From DQG towards DQG+T1+T2, one inequality at a time: silicon tetrachloride (SiCl₄) with Si–Cl1 at 2.4 Å, (8e, 8o)

The model geometry is Td, with these bond lengths in Å: each Si–Cl 2.01. From there Si–Cl1 is set to 2.4 Å, the pieces moving rigidly. H is the Coulomb Hamiltonian of 8 electrons in the 8 natural orbitals of a ¹A′ CASSCF/6-31G solution, with 37 inner orbitals (24 a′, 13 a″) kept full. This finite model is defined by its integrals in double precision, and its lower bounds say nothing about the continuum.

Orbitals (Cs labels; main atomic weights):
1 (a′): σ(Si–Cl); Cl2/Cl3/Cl4 3p 59%, Si 3s 34%
2 (a′): σ(Si–Cl2); Cl2 3p 50%, Cl3/Cl4 3p 25%
3 (a″): σ(Si–Cl3, Si–Cl4); Cl3/Cl4 3p 75%, Si 3p 23%
4 (a′): σ(Si–Cl1); Cl1 3p 68%, Si 3p 20%
5 (a′): σ*(Si–Cl1); Si 3s 32%, Cl1 3p 27%, Si 3p 18%
6 (a′): σ*(Si–Cl); Si 3p 36%, Cl2/Cl3/Cl4 3p 29%, non-valence 12%
7 (a′): σ*(Si–Cl2); Si 3p 51%, Cl2 3p 14%, non-valence 17%
8 (a″): σ*(Si–Cl3, Si–Cl4); Si 3p 51%, Cl3/Cl4 3p 22%, non-valence 17%

The determinant Φ with occupations |22220000⟩ lies at −2126.8357 hartree. E is H's lowest singlet eigenvalue, in millihartree (mEh) from there, and −E will be called the correlation energy. Starting from the DQG lower bound, how much does each short violated inequality of type T1 or T2 buy?

Energy bounds are rounded outwards (lower ones down, upper ones up). The gaps and percentages that follow come from the printed numbers.

⟨H⟩ is linear in the one- and two-electron density matrices (the moments), so its minimum under conditions that every state obeys is a lower bound, here certified in interval arithmetic. The minimizing moments are called the optimum. With annihilators a, occupations n = a†a and their total N, ⟨B†B⟩ ≥ 0 for any linear combination B of monomials aa (D), a†a† (Q) or a†a (G). For aaa (T1) or a†aa (T2), the three-electron terms cancel in ⟨B†B + BB†⟩ ≥ 0. The moments are spin-invariant, and obey the sum rules ⟨X(N − 8)⟩ = ⟨XS_z⟩ = 0 for X = 1 or a†a.

Full CI (924 ¹A′ functions) gives a state Ψ with the leading weights |22220000⟩ 0.949, |22202000⟩ 0.018, |22201100⟩ 0.0027, |20220020⟩ 0.0023, |22020002⟩ 0.0023, |11220110⟩ 0.0023 and occupations 1.982, 1.980, 1.980, 1.954, 0.052, 0.020, 0.016, 0.016. Ψ proves E ≤ −55.2809 and is numerically exact, so a lower bound's gap to that is its own slack. DQG gives E ≥ −67.87, a gap of 23% of the correlation energy, and DQG+T1+T2 gives E ≥ −55.4318 (0.27%, in 4.0 s). Each step below finds a few monomials that expose a violation in the last optimum, imposes the condition on all their combinations (a small block of its matrix), and minimizes again. Progress is given as a share of the way from DQG to DQG+T1+T2. Moments are uncertified, and those of the DQG optimum include the occupations 1.974, 1.975, 1.975, 1.951, 0.053, 0.027, 0.023, 0.023.

Step 1. The optimum violates T1 on orbitals 1 [σ(Si–Cl)], 4 [σ(Si–Cl1)], 5 [σ*(Si–Cl1)] and 6 [σ*(Si–Cl)]. Take B₁ = a₅↑a₄↑a₁↓ and B₂ = a₆↑a₄↑a₁↓ (braces are anticommutators).
rounded mean of | Ψ | DQG
{B₁†, B₁} = n₁↓n₄↑n₅↑ + (1−n₁↓)(1−n₄↑)(1−n₅↑) = 1 − n₁↓ − n₄↑ − n₅↑ + n₁↓n₄↑ + n₁↓n₅↑ + n₄↑n₅↑ | 0.0044 | 0.0042
{B₂†, B₂} = n₁↓n₄↑n₆↑ + (1−n₁↓)(1−n₄↑)(1−n₆↑) | 0.0052 | 0.0034
{B₁†, B₂} = [n₁↓n₄↑ − (1−n₁↓)(1−n₄↑)]a†₅↑a₆↑ = −(1 − n₁↓ − n₄↑)a†₅↑a₆↑ | −0.0044 | −0.0054
In the last column the cross term's size exceeds the Cauchy–Schwarz limit √(0.0042×0.0034) = 0.0038. For B = B₁ + B₂, ⟨B†B + BB†⟩ = 0.0042 + 0.0034 − 2×0.0054 = −0.0032, against 0.0008 in Ψ. Then E ≥ −67.75, up by 0.12, and 1.0% of the way.

Step 2. The optimum violates T1 on orbitals 1 [σ(Si–Cl)], 2 [σ(Si–Cl2)], 5 [σ*(Si–Cl1)], 6 [σ*(Si–Cl)] and 7 [σ*(Si–Cl2)]. Take B₁ = a₇↑a₆↑a₂↑ and B₂ = a₆↑a₅↑a₁↑.
rounded mean of | Ψ | after step 1
{B₁†, B₁} = n₂↑n₆↑n₇↑ + (1−n₂↑)(1−n₆↑)(1−n₇↑) = 1 − n₂↑ − n₆↑ − n₇↑ + n₂↑n₆↑ + n₂↑n₇↑ + n₆↑n₇↑ | 0.0024 | 0.0016
{B₂†, B₂} = n₁↑n₅↑n₆↑ + (1−n₁↑)(1−n₅↑)(1−n₆↑) | 0.0028 | −0.0003
{B₁†, B₂} = −[n₆↑ + (1−n₆↑)]a†₂↑a†₇↑a₅↑a₁↑ = −a†₂↑a†₇↑a₅↑a₁↑ | 0.0014 | 0.0018
The last column's −0.0003 for B₂ is already impossible, and the cross term makes it worse. For B = B₁ − B₂, ⟨B†B + BB†⟩ = 0.0016 − 0.0003 − 2×0.0018 = −0.0023, against 0.0024 in Ψ. Then E ≥ −67.72, up by 0.03, and 1.2% of the way.

Step 3. The optimum violates T2 on orbitals 1 [σ(Si–Cl)], 4 [σ(Si–Cl1)] and 8 [σ*(Si–Cl3, Si–Cl4)]. Take B₁ = a†₄↓a₈↓a₁↑ and B₂ = a†₄↓a₈↓a₄↑.
rounded mean of | Ψ | after step 2
{B₁†, B₁} = n₁↑(1−n₄↓)n₈↓ + (1−n₁↑)n₄↓(1−n₈↓) = n₄↓ − n₁↑n₄↓ + n₁↑n₈↓ − n₄↓n₈↓ | 0.0068 | 0.0027
{B₂†, B₂} = n₄↑(1−n₄↓)n₈↓ + (1−n₄↑)n₄↓(1−n₈↓) | 0.0013 | 0.0009
{B₁†, B₂} = [(1−n₄↓)n₈↓ − n₄↓(1−n₈↓)]a†₁↑a₄↑ = −(n₄↓ − n₈↓)a†₁↑a₄↑ | 0.0004 | 0.0032
In the last column the cross term's size exceeds the Cauchy–Schwarz limit √(0.0027×0.0009) = 0.0016. For B = B₁ − B₂, ⟨B†B + BB†⟩ = 0.0027 + 0.0009 − 2×0.0032 = −0.0028, against 0.0073 in Ψ. Then E ≥ −67.69, up by 0.03, and 1.4% of the way.

Step 4. The optimum violates T2 on orbitals 1 [σ(Si–Cl)], 4 [σ(Si–Cl1)] and 7 [σ*(Si–Cl2)]. Take B₁ = a†₄↓a₇↓a₁↑ and B₂ = a†₄↓a₇↓a₄↑.
rounded mean of | Ψ | after step 3
{B₁†, B₁} = n₁↑(1−n₄↓)n₇↓ + (1−n₁↑)n₄↓(1−n₇↓) = n₄↓ − n₁↑n₄↓ + n₁↑n₇↓ − n₄↓n₇↓ | 0.0068 | 0.0023
{B₂†, B₂} = n₄↑(1−n₄↓)n₇↓ + (1−n₄↑)n₄↓(1−n₇↓) | 0.0013 | 0.0008
{B₁†, B₂} = [(1−n₄↓)n₇↓ − n₄↓(1−n₇↓)]a†₁↑a₄↑ = −(n₄↓ − n₇↓)a†₁↑a₄↑ | 0.0004 | 0.0031
In the last column the cross term's size exceeds the Cauchy–Schwarz limit √(0.0023×0.0008) = 0.0014. For B = B₁ − B₂, ⟨B†B + BB†⟩ = 0.0023 + 0.0008 − 2×0.0031 = −0.0031, against 0.0073 in Ψ. Then E ≥ −67.65, up by 0.04, and 1.8% of the way.

Step 5. The optimum violates T2 on orbitals 1 [σ(Si–Cl)], 2 [σ(Si–Cl2)] and 3 [σ(Si–Cl3, Si–Cl4)]. Take B₁ = a†₂↓a₃↑a₁↑ and B₂ = a†₁↓a₃↑a₂↑.
rounded mean of | Ψ | after step 4
{B₁†, B₁} = n₁↑(1−n₂↓)n₃↑ + (1−n₁↑)n₂↓(1−n₃↑) = n₂↓ − n₁↑n₂↓ + n₁↑n₃↑ − n₂↓n₃↑ | 0.0061 | 0.0077
{B₂†, B₂} = (1−n₁↓)n₂↑n₃↑ + n₁↓(1−n₂↑)(1−n₃↑) | 0.0043 | −0.0001
{B₁†, B₂} = −[n₃↑ + (1−n₃↑)]a†₁↑a†₁↓a₂↓a₂↑ = −a†₁↑a†₁↓a₂↓a₂↑ | −0.0034 | −0.0036
The last column's −0.0001 for B₂ is already impossible, and the cross term makes it worse. For B = B₁ + 2B₂, ⟨B†B + BB†⟩ = 0.0077 − 4×0.0001 − 4×0.0036 = −0.0071, against 0.0097 in Ψ. Then E ≥ −67.62, up by 0.03, and 2.0% of the way.

Step 6. The optimum violates T1 on orbitals 1 [σ(Si–Cl)], 6 [σ*(Si–Cl)] and 8 [σ*(Si–Cl3, Si–Cl4)]. Take B₁ = a₈↑a₆↑a₁↓ and B₂ = a₈↓a₆↑a₁↑.
rounded mean of | Ψ | after step 5
{B₁†, B₁} = n₁↓n₆↑n₈↑ + (1−n₁↓)(1−n₆↑)(1−n₈↑) = 1 − n₁↓ − n₆↑ − n₈↑ + n₁↓n₆↑ + n₁↓n₈↑ + n₆↑n₈↑ | 0.0038 | −0.0003
{B₂†, B₂} = n₁↑n₆↑n₈↓ + (1−n₁↑)(1−n₆↑)(1−n₈↓) | 0.0046 | −0.0005
{B₁†, B₂} = [n₆↑ + (1−n₆↑)]a†₁↓a†₈↑a₈↓a₁↑ = a†₁↓a†₈↑a₈↓a₁↑ | 0.0006 | 0.0016
The last column's −0.0005 for B₂ is already impossible, and the cross term makes it worse. For B = B₁ − B₂, ⟨B†B + BB†⟩ = −0.0003 − 0.0005 − 2×0.0016 = −0.0040, against 0.0072 in Ψ. Then E ≥ −67.57, up by 0.05, and 2.4% of the way.

Step 7. The optimum violates T1 on orbitals 1 [σ(Si–Cl)], 6 [σ*(Si–Cl)] and 7 [σ*(Si–Cl2)]. For B = a₇↑a₆↑a₁↓, {B†, B} = n₁↓n₆↑n₇↑ + (1−n₁↓)(1−n₆↑)(1−n₇↑) = 1 − n₁↓ − n₆↑ − n₇↑ + n₁↓n₆↑ + n₁↓n₇↑ + n₆↑n₇↑ has the mean 0.0038 in Ψ, but −0.0011 in that optimum. Then E ≥ −67.55, up by 0.02, and 2.6% of the way.

Step 8. The optimum violates T1 on orbitals 1 [σ(Si–Cl)], 6 [σ*(Si–Cl)] and 7 [σ*(Si–Cl2)]. Take B₁ = a₇↑a₆↑a₁↓ and B₂ = a₇↓a₆↑a₁↑.
rounded mean of | Ψ | after step 7
{B₁†, B₁} = n₁↓n₆↑n₇↑ + (1−n₁↓)(1−n₆↑)(1−n₇↑) = 1 − n₁↓ − n₆↑ − n₇↑ + n₁↓n₆↑ + n₁↓n₇↑ + n₆↑n₇↑ | 0.0038 | 0.0000
{B₂†, B₂} = n₁↑n₆↑n₇↓ + (1−n₁↑)(1−n₆↑)(1−n₇↓) | 0.0046 | −0.0003
{B₁†, B₂} = [n₆↑ + (1−n₆↑)]a†₁↓a†₇↑a₇↓a₁↑ = a†₁↓a†₇↑a₇↓a₁↑ | 0.0006 | 0.0018
The last column's −0.0003 for B₂ is already impossible, and the cross term makes it worse. For B = B₁ − B₂, ⟨B†B + BB†⟩ = 0.0000 − 0.0003 − 2×0.0018 = −0.0039, against 0.0072 in Ψ. Then E ≥ −67.45, up by 0.10, and 3.4% of the way.

Some later steps, taken in the same way:
step | type | the block's lowest eigenvalue | E ≥ | of the way | gap over −E
10 | T2 | −0.0020 | −66.92 | 7.6% | 21%
15 | T1 | −0.0010 | −66.72 | 9.2% | 21%
20 | T1 | −0.00047 | −66.33 | 12% | 20%
30 | T2 | −0.00073 | −65.86 | 16% | 19%
40 | T1 | −0.0010 | −65.56 | 19% | 19%

At step 10, withdrawing the block of step 1, 2, 3, 4, 5, 6, 7 or 8 would cost 0.21, under 0.01, 0.01, 0.01, 0.01, 0.05, under 0.01 or 0.04 mEh. After step 40, the whole matrices still have an eigenvalue of −0.0070 in T1 and −0.0097 in T2.